Bounds from closed walks for the Hubbard model on a chain with four-rings and four sites per cell at n = 1

Spin-½ electrons move on an infinite one-dimensional lattice with sites A, B, C and D in each cell. Each cell's bonds, with the far end's cell offset in brackets, are of five types:
  α: A–C, with t = 1
  β: B–D, with t = 1
  γ: A–B(1), D–C(1), with t = 1
  δ: B–D(1), with t = 1
  ζ: A–B, C–D, with t = 1.5
Coordination numbers are 3 for A and C, and 4 for B and D.

  H = −Σ_bonds t T_ij + Σ_sites U d_i,

with T_ij = Σ_σ (c†_iσ c_jσ + h.c.), n_i = n_i↑ + n_i↓ and d_i = n_i↑ n_i↓. Here U = 4. There is n = 1 electron per site, and e is the ground-state energy per site. What do closed walks prove about e and ⟨d⟩?

Bounds are rounded outwards (lower ones down, upper ones up). Gaps come from the printed bounds, as does the percentage after “at least”, which is rounded down.

The Langer–Mattis bound. The lattice is bipartite, with A and D on one side and B and C on the other, so averaging over particle–hole conjugation makes every ⟨n_iσ⟩ = ½. Then b_iσ = (2n_i,−σ − 1)c_iσ has {b, b†} = 1 and ⟨{c, b†}⟩ = 0, so c and b obey Pauli's principle as two orbitals would. Since d = (c†b + b†c)/4 + n_σ/2, H is quadratic in them apart from U/4 per site, and a level ε of the hopping matrix gives the block [[ε, 0.5], [0.5, 0]] for each spin. Filling the negative levels gives
  e ≥ 1 − avg √(ε² + 1),
where avg is the mean over that matrix's spectrum. The Fermi sea in a staggered magnetic field ±Δ has ⟨d_i⟩ = ¼ − m_i², m_i being its staggered shift of ⟨n_i↑⟩. With |U|m² ≥ 2Δm − Δ²/|U|,
  e ≤ 1 + Δ²/4 − avg √(ε² + Δ²).

At wave number k the levels solve ε⁴ − (9.5 + 8 cos k)ε² + 12.5625 + 11 cos k − 3.5 cos 2k − 2 cos 3k = 0. Let w count the walks of j steps to each site, weighted by the product of their t. Then Σw², averaged over the start, is M_2j = avg ε^2j.
  From A (and likewise C), by j:
    1: 1.5 on B; 1 on C, B(1). Σw² = 4.25.
    2: 4.25 on A; 3 on D; 2.5 on D(1); 1.5 on A(−1), A(1); 1 on D(−1), D(2). Σw² = 39.8125.
    3: 13.375 on B; 10 on B(1); 9.75 on C; 8.25 on C(1); 6.25 on B(−1); 4 on C(2); 3 on C(−1); 2.5 on B(2); 1 on B(−2), C(3). Σw² ≈ 514.33.
    4: 42.5 on D; 39.8125 on A; 39.75 on D(1); 25.75 on A(−1), A(1); 21.5 on D(−1); 19.5 on D(2); 7.75 on A(−2), A(2); 4 on D(−2), D(3); 1 on A(−3), A(3). Σw² ≈ 7294.1.
  From B (and likewise D), by j:
    1: 1.5 on A; 1 on A(−1), D, D(1). Σw² = 5.25.
    2: 5.25 on B; 3 on C; 2.5 on B(−1), B(1), C(1); 1 on C(−1), C(2). Σw² = 57.3125.
    3: 14.75 on D; 13.375 on A; 12.5 on D(1); 10 on A(−1); 7 on D(−1); 6.25 on A(1); 4 on D(2); 2.5 on A(−2); 1 on D(−2), A(2). Σw² ≈ 765.02.
    4: 57.3125 on B; 42.5 on C; 39.75 on C(1); 39.25 on B(−1), B(1); 21.5 on C(−1); 19.5 on C(2); 11.75 on B(−2), B(2); 4 on C(−2), C(3); 1 on B(−3), B(3). Σw² ≈ 10905.
Carried on to j = 6, this gives M_2 = (2 × 4.25 + 2 × 5.25)/4 = 4.75, M_4 = (2 × 39.8125 + 2 × 57.3125)/4 = 48.5625, M_6 ≈ 639.67, M_8 ≈ 9099.4, M_10 ≈ 133850 and M_12 ≈ 2008300. Numbers marked ≈ are rounded from exact fractions, which the later steps use.

In x = ε², the square root has negative even derivatives and positive odd ones. So Gauss's quadrature overestimates its mean, and Radau's, with an extra node at x = 0, underestimates it.
  One Gauss node, at M_2: e ≥ 1 − √(4.75 + 1) ≥ −1.3980.
  One Radau node, at M_4/M_2 = 777/76 with weight M_2²/M_4 = 361/777, and Δ = 1.5: 1 + 0.5625 − (416/777) × 1.5 − (361/777)√(777/76 + 2.25) gives e ≤ −0.8814.
More nodes are zeros of the orthogonal polynomials P_(j+1) = εP_j − a_j P_(j−1), with a_j = 4.75, 104/19, 5441/988, 607107/282932, ≈6.3572, ≈2.9777. An equation with ≈ has rounded coefficients, and the nodes solve the exact one. Each sum is of weight × square root, and its bound is certified from unrounded values.
  Gauss, to M_6: 208x² − 3272x + 5441 = 0 at 1.88997 and 13.84080; 0.76068 × 1.69999 + 0.23932 × 3.85238 ≈ 2.21510, so e ≥ −1.2151.
  Radau, to M_8, Δ = 1.24: x² − 17.877x + 48.096 ≈ 0 at 3.29945 and 14.57709; 0.24420 × 1.24000 + 0.55573 × 2.19933 + 0.20007 × 4.01431 ≈ 2.32818, so e ≤ −0.9437.
  Gauss, to M_10: x³ − 24.234x² + 148.1x − 166.3 ≈ 0 at 1.44352, 7.56803 and 15.22221; 0.65781 × 1.56318 + 0.18401 × 2.92712 + 0.15818 × 4.02768 ≈ 2.20399, so e ≥ −1.2040.
  Radau, to M_12, Δ = 1.17: x³ − 27.211x² + 201.33x − 309.51 ≈ 0 at 2.07478, 9.60434 and 15.53229; 0.11300 × 1.17000 + 0.60678 × 1.85572 + 0.14532 × 3.31259 + 0.13490 × 4.11111 ≈ 2.29420, so e ≤ −0.9519.
Walks of 16 steps give −1.2018 ≤ e ≤ −0.9529, and of 24 or 32 steps give −1.2009 ≤ e ≤ −0.9532, in <0.1 s. By Radau's rule the lower formula is at most −1.2007.

Anderson's bound instead spreads one cell of H − μN over equivalent terms of an operator h on the sites A0 A1 B1 C1 D1 D2, numbered from 1, and takes its lowest level over all particle numbers. Sites are named by position, so B1 is site B of cell 1. The best weights, at μ = 2, round to
  h = −T_24 − T_35 − 2 T_13 − T_36 − 2.42 T_23 − 0.58 T_45 + 1.81 d_1 + 3.85 d_2 + 2.34 d_4 + 8.35 d_3 − 0.24 d_5 − 0.11 d_6 − 0.91 n_1 − 1.92 n_2 − 1.17 n_4 − 4.17 n_3 + 0.12 n_5 + 0.05 n_6.
With 0, 1, 2, … electrons the lowest levels are about 0.00, −6.53, −10.75, −12.32, −13.359, −13.373, −13.379, −13.383, −13.368, −12.33, −10.77, −6.54, 0.00. The proved minimum gives e ≥ [−13.3827 + 2 × 4]/4 ≥ −1.3457. A separate certificate, not shown, has less rounded coefficients, and its own minimum over all particle numbers gives −1.3445.
Below, U varies, and the best bounds' gap is relative to |upper bound|.
U | Langer–Mattis | cluster | upper bound | gap
1 | −1.6703 | −1.9076 | −1.6410 | 1.8%
2 | −1.4834 | −1.6968 | −1.3921 | 6.6%
4 | −1.2009 | −1.3445 | −0.9532 | 26%
8 | −0.8539 | −0.8817 | −0.5511 | 55%
16 | −0.5246 | −0.4826 | −0.2908 | 66%
The cluster is better at U = 16. At large U the two formulas tend to −9.5/|U| and −4.75/|U|.

At U = 4, a matrix-product state of bond dimension 100 improves the upper bound to −1.0827, so at least 52% of the gap between the two 32-step bounds lies on the upper side. Thus −1.2009 ≤ e ≤ −1.0827. The lower bound comes from walks of 32 steps, by a separate certificate that is not shown. Since e is concave in U with slope ⟨d⟩, the chord to U = 8 gives ⟨d⟩ ≥ (−0.8539 + 1.0827)/4 ≥ 0.057, and that to U = 1 gives ⟨d⟩ ≤ (−1.0827 + 1.6703)/3 ≤ 0.196. Uncertified, the lower formula's slope is 0.117, and the best trial state has 0.151.